Relaxation rate of a facilitated spin chain

In equilibrium the sites of an infinite chain independently hold 0 or 1, with probabilities 1/9 and 8/9. Site i is redrawn at rate 1 if at least one of the sets {i + 1} and {i + 2} holds only 1's, and is frozen otherwise. Bound the generator's gap Δ.

All bounds are rounded outwards (lower ones down, upper ones up). The percentage width comes from the printed bounds, as does the percentage after “at least”, which is rounded down.

Minus the generator is H = Σhᵢ, where hᵢ = g(1 − average over site i), and the rate g depends on the context, which is written with a dot for that site. A site with 11 on its right is always mobile, so that string can spread to free any site, and only constants are invariant.

On 2 free sites (in parentheses) between fixed ones, the nonzero blocks of H are
(00,01,10,11)01: [[8,−8,0,0], [−1,9,0,−8], [0,0,8,−8], [0,−1,−1,2]]/9, eigenvalues 0, 2/3, 1, 4/3
(00,01,10,11)10 (and 1 more with this spectrum): [[16,−8,−8,0], [−1,9,0,−8], [−1,0,9,−8], [0,−1,−1,2]]/9, eigenvalues 0, 1 (×2), 2
(01,11)00: [[8,−8], [−1,1]]/9, eigenvalues 0, 1

On 3 free sites, the nonzero blocks of H are
(000,001,010,011,100,101,110,111)01: [[8,−8,0,0,0,0,0,0], [−1,17,0,−8,0,−8,0,0], [0,0,16,−8,0,0,−8,0], [0,−1,−1,10,0,0,0,−8], [0,0,0,0,8,−8,0,0], [0,−1,0,0,−1,10,0,−8], [0,0,−1,0,0,0,9,−8], [0,0,0,−1,0,−1,−1,3]]/9, characteristic polynomial x(3x − 2)(x − 1)(3x − 4)(729x⁴ − 4374x³ + 9315x² − 8262x + 2584), eigenvalues 0, 2/3, 0.783, 1, 1.04, …
(000,001,010,011,100,101,110,111)10 (and 1 more with this spectrum): [[16,−8,−8,0,0,0,0,0], [−1,17,0,−8,0,−8,0,0], [−1,0,17,−8,0,0,−8,0], [0,−1,−1,10,0,0,0,−8], [0,0,0,0,16,−8,−8,0], [0,−1,0,0,−1,10,0,−8], [0,0,−1,0,−1,0,10,−8], [0,0,0,−1,0,−1,−1,3]]/9, characteristic polynomial x(x − 1)²(x − 2)²(81x³ − 405x² + 630x − 304), eigenvalues 0, 0.971, 1 (×2), 1.58, 2 (×2), …
(001,011,101,111)00: [[16,−8,−8,0], [−1,9,0,−8], [−1,0,9,−8], [0,−1,−1,2]]/9, eigenvalues 0, 1 (×2), 2
(010,110)00: [[8,−8], [−1,1]]/9, eigenvalues 0, 1

A short certificate, checked exactly, is M = 0.5{h₁,h₂} + 0.5{h₂,h₃} + {h₁,h₃} + ΣᵢΣ_P aᵢ(P) Pᵢ ≥ 0, where h = ΣP, with one projector P for each context:
context | a₁, a₂, a₃ | 1 − Σa
·01 | 0.1, −0.3, 0.35 | 0.85
·10 | 0.05, 0.09, 0.01 | 0.85
·11 | 0.07, 0.07, 0.01 | 0.85
The anticommutators have total weight 1 at each distance up to 2, as in H², and farther terms commute and have products ≥ 0. So the translates of M add up to at most H² − 0.85H, and Δ ≥ 0.85.

Upper bounds. A test function Σₓe^(ikx)uₓ gives Δ ≤ f/S, its Dirichlet form over its variance, per site. Below, [w] is 1 where the string w occurs and 0 elsewhere. For u = [0] at k = 0, f sums probability × rate × |change|² over one direction of each move that contributes: (1→0)01 64/729 × 1/9 × 1; (1→0)1 64/81 × 1/9 × 1. S is the Fourier sum of the covariances at all distances, and both come from unrounded values. The best few distinct bounds from each length of string, with k the best multiple of π/2 or π/3 for each u:
u | mean | covariance at distance 0, 1, … | k | S | f | Δ ≤
[0] | 1/9 | 8/81 | 0 | 8/81 | 640/6561 | 80/81
[10] | 8/81 | 584/6561, −64/6561 | π | 712/6561 | 2240/19683 | 280/267
[11] | 64/81 | 1088/6561, 512/6561 | 0 | 704/2187 | 19520/59049 | 305/297
[101] | 64/729 | 0.0801, −0.00771, 0.000963 | π | 51776/531441 | 17600/177147 | 825/809
[111] | 512/729 | 0.209, 0.131, 0.0617 | 0 | 315904/531441 | 336896/531441 | 658/617
[1111] | 4096/6561 | 0.235, 0.165, 0.104, 0.0487 | 0 | 0.869 | 0.963 | 1.11
[11111] | 0.555 | 0.247, 0.185, 0.131, 0.0818, … | 0 | 1.12 | 1.29 | 1.16
[111111] | 0.493 | 0.250, 0.195, 0.146, 0.103, … | 0 | 1.33 | 1.59 | 1.20
Optimizing u on 2, 3, 7, 9 sites (2, 4, 64, 256 parameters, 0.5 s) gives Δ ≤ 0.987, 0.9680, 0.96123, 0.961009.

Lower bounds. Let εₘ be the least nonzero level of m consecutive terms with the worst fixed boundary. Terms more than 2 apart commute, so their products are ≥ 0, and ‖h‖ ≤ 1. Squaring the block and adding its translates, as Knabe did, then gives Δ ≥ (mεₘ − 2²)/(m − 2). Gosset and Mozgunov's weights j(m + 1 − j) on the terms give (225/196)(ε₈ − 8/15) at m = 8. More flexibly, a semidefinite program makes Σᵢⱼhᵢhⱼ/(m − |i − j|) − γΣhᵢ/m + Y⊗1 − 1⊗Y ≥ 0 on the block, where Y acts on the excited states of m − 1 terms, within each class of strings that they connect. Over all translates Y cancels and only distant products are missing, so H² ≥ γH and Δ ≥ γ.
m | largest matrix | εₘ ≥ | that boundary | Knabe | Gosset–Mozgunov | unknowns in Y | γ | seconds
3 | 8 | 2/3 | …01 | none | none | 19 | 0.950 | 0.02
4 | 16 | 2/3 | …01 | none | none | 91 | 0.96050 | 0.03
5 | 32 | 2/3 | …01 | none | none | 395 | 0.960917 | 0.1
6 | 64 | 2/3 | …01 | none | none | – | not run | <0.01
7 | 128 | 0.666666 | …01 | 0.133 | 0.0256 | – | not run | 0.03
8 | 256 | 0.666666 | …01 | 0.222 | 0.153 | – | not run | 0.1

What mattered at m = 5. Each version of that inequality is limited by a worst block state (uncertified), whose products at distance 0, 1, … add up to about the best γ, in units of its energy. With Y = 0 it has ≈0, ≈0, ≈0, 50, 50% of its energy on successive terms, whereas Y forces equal shares.
version | % of its energy in the leading contexts | products by distance | γ
Y = 0 | ·01: 50, ·10: 50 | 1.000, −0.417, ≈0, ≈0, ≈0 | 0.583
no products beyond distance 2 | ·11: 69, ·01: 19, ·10: 12 | 1.000, 0.036, −0.078 | 0.9586
full | ·11: 70, ·01: 18, ·10: 12 | 1.000, 0.024, −0.064, 0.001, 0.0001 | 0.960917

So 0.960917 ≤ Δ ≤ 0.961009, a width of 0.0096% of the upper bound. The level ε₈ ≤ 0.666667, with ≈0, ≈0, ≈0, ≈0, ≈0, ≈0, 50, 50% of its energy on successive terms, lies at least 30% below Δ: the ends put it inside the bulk gap.